The dipole moment μ_z of H₂SiF⁺ from density matrices under an energy cap

H₂SiF⁺ is planar (yz), with Si–F in that order along the twofold axis z. It has Si–H = 1.47 Å, Si–F = 1.57 Å and ∠HSiF = 116°. Ĥ is the Coulomb Hamiltonian of 8 electrons (16 more are frozen) in 8 orbitals: 2b₂² 2b₁² 7a₁² 3b₂² of Hartree–Fock (RHF) in cc-pVDZ, and the 4 virtual combinations closest to the STO-3G space. Its rounded integrals define a finite-basis problem, not the continuum one. Energies are in mEh, with totals counted from E(RHF) = −389.252 Eh. The Fock levels are 2b₂ −945 (85% on F), 2b₁ −928 (94% on F), 7a₁ −905 (35% on Si), 3b₂ −790 (58% on H), 3b₁ −156 (94% on Si), 8a₁ 11 (47% on Si), 9a₁ 163 (74% on Si) and 4b₂ 278 (57% on Si). Percentages are uncertified weights of orbitals on sets of like atoms and, below, of vectors in excitations i → a of the RHF determinant (only the largest are listed).

ψ is the lowest of 480 ¹A₁ states (in C₂v), and A is the dipole moment μ_z, Σqz over all charges q, about the centre of nuclear charge (in D). Operators are projected on these states. Enclose ⟨A⟩ in ψ by semidefinite programs over the 337 elements of the one- and two-electron density matrices, given the electron number N, the spin S and an upper bound U on the energy. Bounds are rounded outwards. Widths are taken from the printed bounds; other table entries, intermediate steps and diagnostics use unrounded values.

The one-electron matrix of A has the rounded eigenvalues −4.93, −4.92, −1.92, 2.15, 2.39, 3.53, 5.54, 5.77, and the frozen electrons add 1.98. Filling the unrounded ones from either end with 4 pairs gives A₋ = −17.3 ≤ A ≤ A₊ = 36.5. Shell by shell, RHF gives 1.976 (frozen electrons) − 2×4.104 (2b₂) − 2×4.686 (2b₁) + 2×1.671 (7a₁) + 2×3.953 (3b₂) ≈ −4.36. Every state has ⟨O†O⟩ ≥ 0 for O ~ aa (D), a†a† (Q) and a†a (G), and ⟨O†O + OO†⟩ ≥ 0 for aaa (T1) and a†aa (T2). For O ~ a†a that keep its spin and spatial symmetry, the eigenstate ψ also obeys 7 Brillouin equations ⟨[Ĥ, O]⟩ = 0 (B) and, being the lowest, stability, ⟨[O†, [Ĥ, O]]⟩ ≥ 0 (St). So ⟨A⟩ lies between the extremes of A over all density matrices that pass these tests and have ⟨Ĥ⟩ ≤ U; no gap is needed. With U = −34.09, from full CI, verified dual solutions give these intervals, whose widths are in units of 0.191, the distance from RHF's −4.356 to the uncertified true −4.165:
conditions | largest block | seconds | energy ≥ | ⟨A⟩ | width
D and occupations ≤ 2 | 15 | 0.40 | −3474 | [−17.0, 19.9] | 190
DQ | 15 | 0.46 | −120 | [−6.4, 3.1] | 50
DQG | 22 | 0.92 | −40.7 | [−5.0, −3.1] | 9.9
DQG + B | 22 | 0.81 | −40.7 | [−4.30, −3.76] | 2.8
DQG + T1 + T2 | 144 | 25 | −34.25 | [−4.30, −4.03] | 1.4
DQG + T1 + T2 + B | 144 | 22 | −34.25 | [−4.196, −4.127] | 0.36

B removes 72% of the DQG width. It cannot raise the energy bound, since the relaxed set is closed under orbital rotations. T1 and T2 take the distance from that bound to U from 6.61 to 0.16, for which a square-root law predicts a width of 1.9×√(0.16/6.61) ≈ 0.30; it is 0.27. Keeping occupations between 0 and 2, DQG + B gives [−4.43, −3.62] without D, [−4.33, −3.63] without Q and [−4.6, 2.6] without G.

On states of this N and S, with the squares O†O sorted by O's spin, the DQG certificates read, with rounded multipliers, A + 5.0 ⪰ 0.0660(U − Ĥ) + squares, whose mean in ψ includes 57% from singlet G, 17% from triplet G and 13% from singlet D; and −3.1 − A ⪰ 0.0678(U − Ĥ) + squares, whose mean in ψ includes 60% from singlet G, 14% from triplet G and 12% from singlet D. DQG's extreme one-electron density matrices (uncertified) differ most in:
element | of A | at the minimum | in ψ | at the maximum
2b₁–3b₁ | 1.29 | 0.006 | 0.053 | 0.133
7a₁–8a₁ | 1.88 | −0.086 | −0.017 | 0.033
3b₂–4b₂ | 1.86 | −0.038 | 0.016 | 0.075
7a₁–9a₁ | 1.8 | −0.069 | −0.010 | 0.037
The minimum has |⟨[Ĥ, O]⟩| = 110 for the rotation of 7a₁ into 8a₁, and a violated doublet T2 condition, led by a†(3b₂) a(3b₂) a(8a₁). The maximum has |⟨[Ĥ, O]⟩| = 110 for the rotation of 3b₂ into 4b₂, and a violated doublet T2 condition, led by a†(3b₂) a(3b₂) a(8a₁).

Looser caps give these intervals, beside the extremes over genuine states under the same cap:
cap U | all ¹A₁ states (uncertified) | DQG | DQG + B | DQG + B + St
none | – | [−17.3, 36.5] | [−12.9, 35.1] | [−9.4, 21.0]
0 (RHF) | [−6.1, −2.1] | [−6.3, −1.8] | [−4.6, −3.0] | [−4.6, −3.0]
−32.8 (CISD) | [−4.55, −3.78] | [−5.1, −3.1] | [−4.32, −3.72] | [−4.32, −3.72]
−34.09 (full CI) | [−4.191, −4.139] | [−5.0, −3.1] | [−4.30, −3.76] | [−4.30, −3.76]

Under the RHF and CISD caps, DQG + B gives a narrower interval than perfect knowledge of which density matrices belong to states would. With no cap, B and St leave 57% of DQG's interval, and B alone 89%. The RHF value, −4.3561, is first excluded by DQG + B, and DQG + T1 + T2 + B proves that correlation in this space raises ⟨A⟩ by 0.160 to 0.230 D. ⟨A⟩ is negative, as DQG is the first to prove.